Weighted clusters for the mixed-field Ising model on the square-hexagon-dodecagon lattice, J = (1, 0.2, −0.5), g = 0.4, h = 0.3

Spins 1/2 with Pauli matrices X, Y, Z sit on the infinite square-hexagon-dodecagon lattice (4.6.12). Its 2D cell has twelve sites (A1 to A12), and A10(−1,1) is A10 shifted by (−1,1) cells. Each cell's 18 bonds form three symmetry classes:
class 1, J₁ = 1: A1–A4, A2–A3, A5–A6, A7–A9, A8–A11, A10–A12 (making dimers)
class 2, J₂ = 0.2: A1–A2, A3–A4, A5–A11, A6–A8, A7–A10, A9–A12 (making dimers)
class 3, J₃ = −0.5: A1–A5, A2–A10(−1,1), A3–A8(0,1), A4–A9, A6–A7, A11–A12(−1,0) (making dimers)
H = Σ J ZᵢZⱼ − h Σ Xᵢ − g Σ Zᵢ counts each bond once, with g = 0.4 and h = 0.3. Bound the ground-state energy per site, e.

Bounds are rounded outwards (lower ones down, upper ones up). Gaps and percentages come from the printed numbers.

Let z₁, z₂, z₃ be the means of ⟨ZZ⟩ over each class, x that of ⟨X⟩ over the sites and m that of ⟨Z⟩ over the sites. Then e = 0.5 z₁ + 0.1 z₂ − 0.25 z₃ − 0.3 x − 0.4 m. A site's X term anticommutes with its half of its bonds plus its Z term, of norm 1.25. Their squares add, so e ≥ −√(0.3² + 1.25²) ≥ −1.2855.

Any state bounds e from above. These repeat a unit along the given cell vectors, perhaps with commuting or disjoint gates on top, so that interval arithmetic can evaluate them on the infinite lattice.
optimized unit | repeated by | e ≤
twelve unentangled spins | (1,0) (0,1) | −0.7294
twelve spins with 18 commuting gates exp(−iθSᶻSᶻ), one a bond, in local axes | (1,0) (0,1) | −0.7331
one 12-site cluster | (1,0) (0,1) | −0.7333
one 12-site cluster joined by two 4-site gates | (1,0) (0,1) | −0.7374

For Anderson's cluster bound, spread one cell's total couplings, 6 for z₁, 1.2 for z₂, −3 for z₃, −3.6 for x and −4.8 for m, over the matching terms in a cluster, to make an operator W. Averaged over its symmetry copies, ⟨W⟩ = 12e in the ground state, so e ≥ λ/12 for its lowest eigenvalue λ. The weights can be tuned, and other terms added with weights that cancel over equivalent places, since neither changes that average. These are five of 36 clusters tried with tuned weights, each the best trade-off of bound and simplicity in its size range, except III, picked as a weaker contrast:
I, a class-3 bond with its four neighbours: A1, A5, A4, A6, A2, A11
II, a class-1 bond with its four neighbours and two further sites: A1, A4, A2, A3, A5, A9, A6, A7
III, a square with its four neighbours: A1, A2, A3, A4, A5, A9, A8(0,1), A10(−1,1)
IV, a class-1 bond with two of its four neighbours and six further sites: A1, A4, A5, A9, A6, A7, A11, A12, A8, A10
V, a hexagon with its six neighbours: A1, A4, A9, A7, A6, A5, A2, A3, A8, A10, A11, A12

The table has certified lower bounds on e, with the number of free weights in brackets. The gap is from a row's best bound to the best trial state's energy, relative to that energy's magnitude, 0.7374.
cluster | sites | bonds by class | equal weights | tuned weights | added pair terms | added three-site terms | gap | seconds
I | 6 | 2+2+1 | −1.0171 | −0.8786 (4) | −0.8785 (7) | none free | 19% | 0.1
II | 8 | 4+2+3 | −0.7718 | −0.7471 (9) | −0.7399 (37) | −0.7392 (143) | 0.24% | 3
III | 8 | 2+2+4 | −0.9254 | −0.8784 (2) | −0.8784 (3) | none free | 19% | 0.2
IV | 10 | 5+4+3 | −0.7826 | −0.7423 (12) | −0.7391 (70) | not run | 0.23% | 5
V | 12 | 6+6+3 | −0.7721 | −0.7392 (3) | −0.7388 (8) | not run | 0.19% | 9
On V, tuned weights close 95% of the gap from −0.7721 and added pair terms 1.2%.

Number the sites of V from 1 to 12. Each row's terms share its weight evenly.
for | terms | equal weight | mean in a ground state of that W | tuned weight
z₁ | 1–2, 3–4, 5–6 | 3 | −0.478 | 6.1
z₁ | 7–8, 9–11, 10–12 | 3 | −0.884 | −0.1
z₂ | 1–7, 2–8, 3–12, 4–10, 5–9, 6–11 | 1.2 | −0.650 | 1.2
z₃ | 1–6, 2–3, 4–5 | −3 | 0.824 | −3
x | 1, 2, 3, 4, 5, 6 | −1.8 | 0.315 | −3.5
x | 7, 8, 9, 10, 11, 12 | −1.8 | 0.385 | −0.1
m | 1, 2, 3, 4, 5, 6 | −2.4 | 0.249 | −4.4
m | 7, 8, 9, 10, 11, 12 | −2.4 | 0.030 | −0.4
Equal weights let z₁ be −0.884 on 7–8 but −0.478 on the equivalent 1–2. Tuning gives these two terms the weights −0.033 and 2.0, and both means become −0.819 in a mixture of the tuned W's lowest states. With these rounded weights, interval Cholesky factorization proves W ≥ −8.8713, so e ≥ −0.7393. The table's −0.7392 comes from a separate certificate, with the weights tuned to seven decimals.

That optimum still tells apart operators that the lattice makes equivalent. Added terms equalize the set below, the best of up to four tried, using one of the five further free weights.
added terms | mean beforehand | weight
X₁Z₇, X₂Z₈, X₃Z₁₂, X₄Z₁₀, X₅Z₉, X₆Z₁₁ | 0.109 | −0.11
Z₁X₇, Z₂X₈, Z₅X₉, Z₄X₁₀, Z₆X₁₁, Z₃X₁₂ | 0.163 | 0.11
The eight earlier weights are now 6.06, −0.06, 1.2, −3, −3.45, −0.15, −4.27, −0.53. With this rounding, W ≥ −8.8677, so e ≥ −0.7390, a gain of 0.0003. The table's −0.7388 comes from a separate certificate, with all eight free weights tuned to seven decimals.

The best lower bound is the table's entry for V with added pair terms, whose certificate isn't printed. So −0.7388 ≤ e ≤ −0.7374. Diagonalizing 12 sites with periods (1,0) (0,1) gives an uncertified −0.7387.

Retuning cluster IV, without added terms, at other values of h gives these bounds, beside some of its uncertified means:
h | e ≥ | x
0.1 | −0.6897 | 0.13
0.5 | −0.8365 | 0.56
0.7 | −0.9627 | 0.70
1.1 | −1.2797 | 0.86
Used as a trial state at another h, the original ground state has energy e + (−x)(h − 0.3), which can't be below that row's bound. Since e ≤ −0.7374, h = 0.5 gives x ≤ (−0.8365 + 0.7374)/(−0.2) ≤ 0.496 and h = 0.1 gives x ≥ (−0.6897 + 0.7374)/0.2 ≥ 0.238.